An electron in a layer with a magnetic field and a Robin wall: Temple and Lehmann bounds

In effective atomic units, H = −½ d²/dz² + 0.125z² acts in the 1D continuum region 0 < z < 2, with ∂ψ/∂z = ½ψ at z = 0 and ψ = 0 at z = 2. A magnetic field B = 0.5 lies in the plane of the walls, and the momentum along them centres its parabola at z = 0. Enclose E, the lowest level.

Bounds, including intermediate ones, are rounded outwards (lower ones down, upper ones up). Gaps and percentages come from the printed numbers.

If E < ρ ≤ E₂, the second level, then (H − E)(H − ρ) ≥ 0. That gives Temple's E ≥ ⟨H⟩ − variance/(ρ − ⟨H⟩) whenever ⟨H⟩ < ρ. Since 0.125z² ≥ 0, and the second level without it is at least 3.017, E₂ ≥ 3.017. Rounding down, take ρ = 3.

Put z = 2x and write ψ = f(x). On 0 < x < 1,
  Hf = [−f″ + 4x² f]/8.
The measure is dx, and f needs f′(0) = f(0) and f(1) = 0. The first three basis functions are
  f₁ = 1 + x − 2x²,  Hf₁ = 1/2 + ½x² + ½x³ − x⁴
  f₂ = x² − x³,  Hf₂ = −1/4 + (3/4)x + ½x⁴ − ½x⁵
  f₃ = x³ − x⁴,  Hf₃ = −(3/4)x + (3/2)x² + ½x⁵ − ½x⁶
i, j | ⟨fᵢ, fⱼ⟩ | ⟨fᵢ, Hfⱼ⟩ | ⟨Hfᵢ, Hfⱼ⟩
1, 1 | 4/5 | 17/35 | 223/630
1, 2 | 1/15 | 11/210 | 79/840
2, 2 | 1/105 | 47/2520 | 4021/55440
1, 3 | 1/28 | 23/720 | 23/264
2, 3 | 1/168 | 1/72 | 1751/24640
3, 3 | 1/252 | 65/5544 | 39751/480480

Alone, f₁ has ⟨H⟩ = 17/28 ≈ 0.6071 and variance 0.07384. Subtracting 0.07384/2.393 ≈ 0.0309 gives E ≥ 0.5762.
The 2×2 secular equation 280ε² − 1108ε + 557 = 0 has roots 0.59097 and 3.3662 (rounded up), so E ≤ 0.59097. Lehmann's vector, which maximizes the Temple bound, is near
  f = f₁ − f₂ = 1 + x − 3x² + x³,
  Hf = 3/4 − (3/4)x + ½x² + ½x³ − (3/2)x⁴ + ½x⁵,
with ⟨H⟩ = 1007/1704 ≈ 0.59096 and variance 0.003330. Subtracting 0.003330/2.409 ≈ 0.00138 gives E ≥ 0.58958.
The 3×3 secular equation ε³ − 12.95227ε² + 36.63364ε − 17.32488 ≈ 0 has roots 0.59065, 3.2026 and 9.1591 (rounded up), so E ≤ 0.59065. Lehmann's vector is near
  f = 5f₁ − f₂ − 3f₃ = 5 + 5x − 11x² − 2x³ + 3x⁴,
  Hf = 11/4 + (3/2)x − 2x² + (5/2)x³ − (11/2)x⁴ − x⁵ + (3/2)x⁶,
with ⟨H⟩ = 301267/508464 ≈ 0.592504 and variance 0.005404. Subtracting 0.005404/2.407 ≈ 0.002245 gives E ≥ 0.59025.

More polynomials close the gap, which is given relative to Δ = E₂ − E ≈ 2.58:
functions | Ritz upper | Temple with Ritz's vector | Lehmann lower | gap/Δ | seconds
1 | 0.608 | 0.576 | 0.576 | 0.012 | 0.001
2 | 0.5910 | 0.5895 | 0.5896 | 5.4e-4 | 0.003
3 | 0.59065 | 0.58968 | 0.59026 | 1.5e-4 | 0.004
4 | 0.5905605 | 0.5905573 | 0.5905579 | 1.0e-6 | 0.007
6 | 0.5905602048 | 0.5905601995 | 0.5905602025 | 8.9e-10 | 0.008

The lower bound that each floor gives, with three functions (the last is min Hψ/ψ for a polynomial with one node):
floor | ρ | Lehmann
potential's minimum | 3.017 | 0.590280
local energy | 3.16 | 0.590458
At ρ = 3, raising the lower bound from 0.59026 to 0.5905602025 closes 77% of the 3-function gap.

The lowest level of H + gz is concave in g, with slope ⟨z⟩. Local-energy bounds put it above 0.597025 at g = 0.01, above 0.584081 at g = −0.01 and below 0.590561 at g = 0. The two chords give 0.6464 ≤ ⟨z⟩ ≤ 0.6480.